A moment hierarchy for spins 1 on a 13-site fragment of the kagome lattice

All 13 sites have spin s = 1. H = Σ J Sᵢ·Sⱼ over 17 bonds:
J = 1 on the path 5–6–…–10, 1–3, 2–4, 3–6, 3–7, 4–8, 4–9, 5–11, 6–11, 7–12, 8–12, 9–13, 10–13
It has 1,594,323 states and 8 site symmetries. Enclose its ground-state energy E₀.

Bounds are rounded outwards (lower ones down, upper ones up). Gaps and percentages come from the printed bounds.

Luttinger–Tisza. As a matrix, J + diag(μ) ⪰ 0 for μ = 1 on {1,2,5,10,11,12,13} and 2 on {3,4,6,7,8,9}. Then H + ½Σ μSᵢ² is a sum of squares, and E₀ ≥ −½Σ μ s(s+1) = −½(7×1×2 + 6×2×2) ≥ −19.000. With s² instead, unentangled states have ⟨H⟩ ≥ −9.500.

Or split H into solvable pieces and their symmetry images, and add up the minima. S(A) sums the spins on the sites A:
  0.5 S(3,6,7)² ≥ 0; likewise S(4,8,9)²
  0.5 S(5,6,11)² ≥ 0; likewise S(9,10,13)²
  0.5 S(7,8,12)² ≥ 0
  S₁·S₃ ≥ −1×(1 + 1) = −2; likewise S₂·S₄
Subtract the squares' s(s+1) terms, 7.5×2 = 15. So E₀ ≥ −2×2 − 15 = −19.

From above, couple spins of sizes a and b to c (a ⊗ b → c), step by step. In a coupled state Sᵢ acts as gᵢS(A) (projection theorem), with g = 1 at first. Joining A to B adds the energy K times the product S(A)·S(B), where K = Σ J gᵢgⱼ over the bonds between them:
  Align S(1,7) to 2: g = 1/2.
  Align S(2,8) to 2: g = 1/2.
  S₁₀ with S₁₃, 1 ⊗ 1 → 1: product (2 − 2 − 2)/2 = −1, K = 1, energy −1; g scales by 1/2 and 1/2.
  S₉ with S(10,13), 1 ⊗ 1 → 0: product (0 − 2 − 2)/2 = −2, K = 2×1×(1/2) = 1, energy −2.
  S₅ with S₆, 1 ⊗ 1 → 1: product (2 − 2 − 2)/2 = −1, K = 1, energy −1; g scales by 1/2 and 1/2.
  S(5,6) with S₁₁, 1 ⊗ 1 → 0: product (0 − 2 − 2)/2 = −2, K = 2×1×(1/2) = 1, energy −2.
  S(1,7) with S₃, 2 ⊗ 1 → 1: product (2 − 6 − 2)/2 = −3, K = 2×1×(1/2) = 1, energy −3; g scales by (6 − 3)/2 = 3/2 and −1/2.
  S(2,8) with S₄, 2 ⊗ 1 → 1: product (2 − 6 − 2)/2 = −3, K = 2×1×(1/2) = 1, energy −3; g scales by (6 − 3)/2 = 3/2 and −1/2.
  S(1,3,7) with S(2,4,8), 1 ⊗ 1 → 1: product (2 − 2 − 2)/2 = −1, K = 1×(3/4)×(3/4) = 0.5625, energy −0.5625; g scales by 1/2 and 1/2.
  S(1,2,3,4,7,8) with S₁₂, 1 ⊗ 1 → 0: product (0 − 2 − 2)/2 = −2, K = 2×1×(3/8) = 0.75, energy −1.5.
So E₀ ≤ −2×1 − 2×2 − 2×3 − 0.5625 − 1.5 = −14.0625, with S = 0.

Matrix-product states of spin 0 keeping 10 and 26 multiplets (0.8 s) certify E₀ ≤ −15.301 and −15.301. From below, minimize ⟨H⟩ over moments that obey ⟨O†O⟩ ≥ 0 for O in a growing span of operators, and two commutator conditions that any ground state meets. Quadratics are Sᵢ·Sⱼ, Sᵢ×Sⱼ and the symmetric traceless tensors SᵢᵃSⱼᵇ (also with i = j). Gaps are relative to the best trial energy, −15.301:
  the identity and the 13 spins, which is Luttinger–Tisza with the best μ (31 moments, <0.1 s): E₀ ≥ −19.000, gap 24%
  + quadratics on the 17 bonds (253 moments, 0.1 s): E₀ ≥ −15.783, gap 3.2%
  + quadratics on 37 pairs within distance 2 (589 moments, 0.2 s): E₀ ≥ −15.728, gap 2.8%
  + quadratics on all 78 pairs (934 moments, 0.9 s): E₀ ≥ −15.670, gap 2.4%
  + ⟨[H, Sᵢ·Sⱼ×Sₖ]⟩ = 0 (934 moments, 0.7 s): E₀ ≥ −15.636, gap 2.2%
  + ⟨[O†, [H, O]]⟩ ≥ 0 (934 moments, 2 s): E₀ ≥ −15.579, gap 1.8%
  + Sᵢ(Sⱼ·Sₖ) and Sᵢ·Sⱼ×Sₖ on connected sites (2340 moments, 8 s): E₀ ≥ −15.323, gap 0.14%
So −1.1787 ≤ E₀/13 ≤ −1.1770. Entanglement gains at least −9.5 + 15.301 = 5.801, and the enclosure's width, 0.022, is 0.38% of that.

The quadratics gain 3.33 in reaching −15.670. That bound falls to −15.782 (3% of the gain lost) without Sᵢ·Sⱼ, falls to −17.554 (57% of the gain lost) without Sᵢ×Sⱼ and falls to −15.729 (2% of the gain lost) without the tensors.

Uncertified mean ⟨Sᵢ·Sⱼ⟩ in the last relaxation (trial state in brackets), for 23 of the 78 pairs:
  distance 1: −1.795 (−1.800) on 2 pairs like 1–3, −0.532 (−0.541) on 2 pairs like 3–6, −0.615 (−0.603) on 2 pairs like 3–7, −0.895 (−0.900) on 4 pairs like 5–6, −1.004 (−1.000) on 2 pairs like 5–11, −0.620 (−0.603) on 2 pairs like 6–7, −0.714 (−0.769) on 7–8
  distance 2: 0.445 (0.449) on 2 pairs like 1–6
  distance 3: −0.265 (−0.270) on 4 pairs like 1–5
  distance 4: 0.095 (0.092) on 2 pairs like 1–4
The pieces' gap of 24% arises as the trial state's unrounded correlations give 0.5 S(3,6,7)² ≈ 1.3 against 0, 0.5 S(5,6,11)² ≈ 0.20 against 0, 0.5 S(7,8,12)² ≈ 0.39 against 0 and S₁·S₃ ≈ −1.80 against −2.

With ⟨H⟩ at most the trial energy, quadratics and commutators certify that in any ground state ⟨Sᵢ·Sⱼ⟩, averaged over the 2 pairs like 3–6, is in [−0.986, −0.077], out of [−2, 1]. Likewise S(S+1) ≤ 3.1, so the total spin is at most 1.